Ground-state phase diagram of the Ising model on the rectangular lattice

The infinite rectangular lattice consists of the integer points (x, y), with metric R² = x² + 2y². Each site has a spin σ = ±1, and H = Σ J σᵢσⱼ, counting each pair once, with couplings labelled by symmetry class.

class | R² | example | pairs per site
1 | 1 | (0,0) to (1,0) | 1
2 | 2 | (0,0) to (0,1) | 1
5 | 6 | (0,0) to (2,1) | 2
6 | 8 | (0,0) to (0,2) | 1

Bound the ground-state energy per site, E₀, for all real J₁, J₂, J₅ and J₆.

With spatial averages C = ⟨σᵢσⱼ⟩, the energy per site is E = J₁C₁ + J₂C₂ + 2J₅C₅ + J₆C₆. An inequality that holds in every state of a small cluster can be averaged over all the cluster's symmetry images. That makes it a linear constraint on these moments in any configuration, periodic or not. Below, a, b, c, … are the values on a cluster's sites, in order, and brackets give the classes of their pairs.

On the straight row a (0,0), b (0,1), c (0,2) [ab, bc in class 2; ac in 6], ⟨(a−b+c)²⟩ = 3 − 4C₂ + 2C₆ ≥ 1, as the sum is odd, so L₁ = 1 − 2C₂ + C₆ ≥ 0.
On the triangle a (0,0), b (2,1), c (0,2) [ab, bc in 5; ac in 6], (a−b+c)² ≥ 1 gives L₂ = 1 − 2C₅ + C₆ ≥ 0.
On the sites of L₂, (a+b+c)² ≥ 1 gives L₃ = 1 + 2C₅ + C₆ ≥ 0.
On the sites of L₁, (a+b+c)² ≥ 1 gives L₄ = 1 + 2C₂ + C₆ ≥ 0.
On the parallelogram a (1,1), b (0,1), c (0,0), d (−1,0) [ab, cd in 1; bc in 2; da in 5], one of a = b, b = c, c = d, d ≠ a must fail. Their failure rates obey 2(1 − C₁)/2 + (1 − C₂)/2 + (1 + C₅)/2 ≥ 1, or L₅ = 2 − 2C₁ − C₂ + C₅ ≥ 0.
On the parallelogram a (0,0), b (−1,0), c (1,1), d (0,1) [ab, cd in 1; da in 2; bc in 5], one of a = b, b = c, c = d, d ≠ a must fail. Their failure rates obey 2(1 − C₁)/2 + (1 − C₅)/2 + (1 + C₂)/2 ≥ 1, or L₆ = 2 − 2C₁ + C₂ − C₅ ≥ 0.
On the parallelogram a (0,1), b (0,0), c (−1,0), d (1,1) [bc, da in 1; ab in 2; cd in 5], one of a = b, b ≠ c, c ≠ d, d ≠ a must fail. Their failure rates obey (1 − C₂)/2 + 2(1 + C₁)/2 + (1 + C₅)/2 ≥ 1, or L₇ = 2 + 2C₁ − C₂ + C₅ ≥ 0.
On the parallelogram a (1,1), b (−1,0), c (0,0), d (0,1) [bc, da in 1; cd in 2; ab in 5], one of a = b, b ≠ c, c ≠ d, d ≠ a must fail. Their failure rates obey (1 − C₅)/2 + 2(1 + C₁)/2 + (1 + C₂)/2 ≥ 1, or L₈ = 2 + 2C₁ + C₂ − C₅ ≥ 0.

These, with the obvious 1 − C₆ ≥ 0, enclose a polytope with 8 vertices. As E is linear, its least value at a vertex bounds E₀ from below.

vertex | k with Lₖ = 0 | C₁ | C₂ | C₅ | C₆ | E
I | 1, 2, 5, 6 | 1 | 1 | 1 | 1 | J₁ + J₂ + 2J₅ + J₆
II | 3, 4, 5, 6 | 1 | −1 | −1 | 1 | J₁ − J₂ − 2J₅ + J₆
III | 1, 2, 7, 8 | −1 | 1 | 1 | 1 | J₂ + 2J₅ + J₆ − J₁
IV | 3, 4, 7, 8 | −1 | −1 | −1 | 1 | J₆ − J₁ − J₂ − 2J₅
V | 1, 2, 3, 4, 5, 6 | 1 | 0 | 0 | −1 | J₁ − J₆
VI | 1, 3, 5, 7 | 0 | 1 | −1 | 1 | J₂ − 2J₅ + J₆
VII | 2, 4, 6, 8 | 0 | −1 | 1 | 1 | 2J₅ + J₆ − J₂
VIII | 1, 2, 3, 4, 7, 8 | −1 | 0 | 0 | −1 | −J₁ − J₆

Periodic structures realize these:
I: σ = +1 everywhere.
II: σ = −1 only where y ≡ 0 mod 2 (2-site cell).
III: σ = −1 only where x ≡ 0 mod 2 (2-site cell).
IV: σ = −1 only where x + y ≡ 0 mod 2 (2-site cell).
V: σ = −1 only where y ≡ 0, 1 mod 4 (4-site cell).
VI: σ = −1 only where x ≡ 0, 1 mod 4 (4-site cell).
VII: σ = −1 only where x + 2y ≡ 0, 1 mod 4 (4-site cell).
VIII: σ = −1 only where 2x + y ≡ 0, 1 mod 4 (4-site cell).

As all 8 are realized, the bound is always exact. A realized vertex is a ground state wherever no adjacent vertex (in brackets) is lower, for example:
VI: J₁ + 4J₅ ≥ 0 (I), J₁ ≥ 2J₂ (II), 4J₅ ≥ J₁ (III), J₁ + 2J₂ ≤ 0 (IV), J₁ + 2J₅ ≥ J₂ + 2J₆ (V), 2J₅ ≥ J₁ + J₂ + 2J₆ (VIII).
VII: J₁ + 2J₂ ≥ 0 (I), J₁ ≥ 4J₅ (II), 2J₂ ≥ J₁ (III), J₁ + 4J₅ ≤ 0 (IV), J₁ + J₂ ≥ 2J₅ + 2J₆ (V), J₂ ≥ J₁ + 2J₅ + 2J₆ (VIII).
VIII: J₂ + 2J₅ + 2J₆ ≥ 0 (III), 2J₆ ≥ J₂ + 2J₅ (IV), J₁ ≥ 0 (V), J₁ + J₂ + 2J₆ ≥ 2J₅ (VI), J₁ + 2J₅ + 2J₆ ≥ J₂ (VII).

The last table starts from the box in which each moment has its own range, and admits the Lₖ by cluster size. It counts the region's vertices and those that a structure realizes. The searches whose results were kept took 0.5 s.

inequalities | vertices | realized | relative volume
none | 16 | 4 | 4.00
up to 3 sites | 10 | 6 | 1.33
up to 4 sites | 8 | 8 | 1.00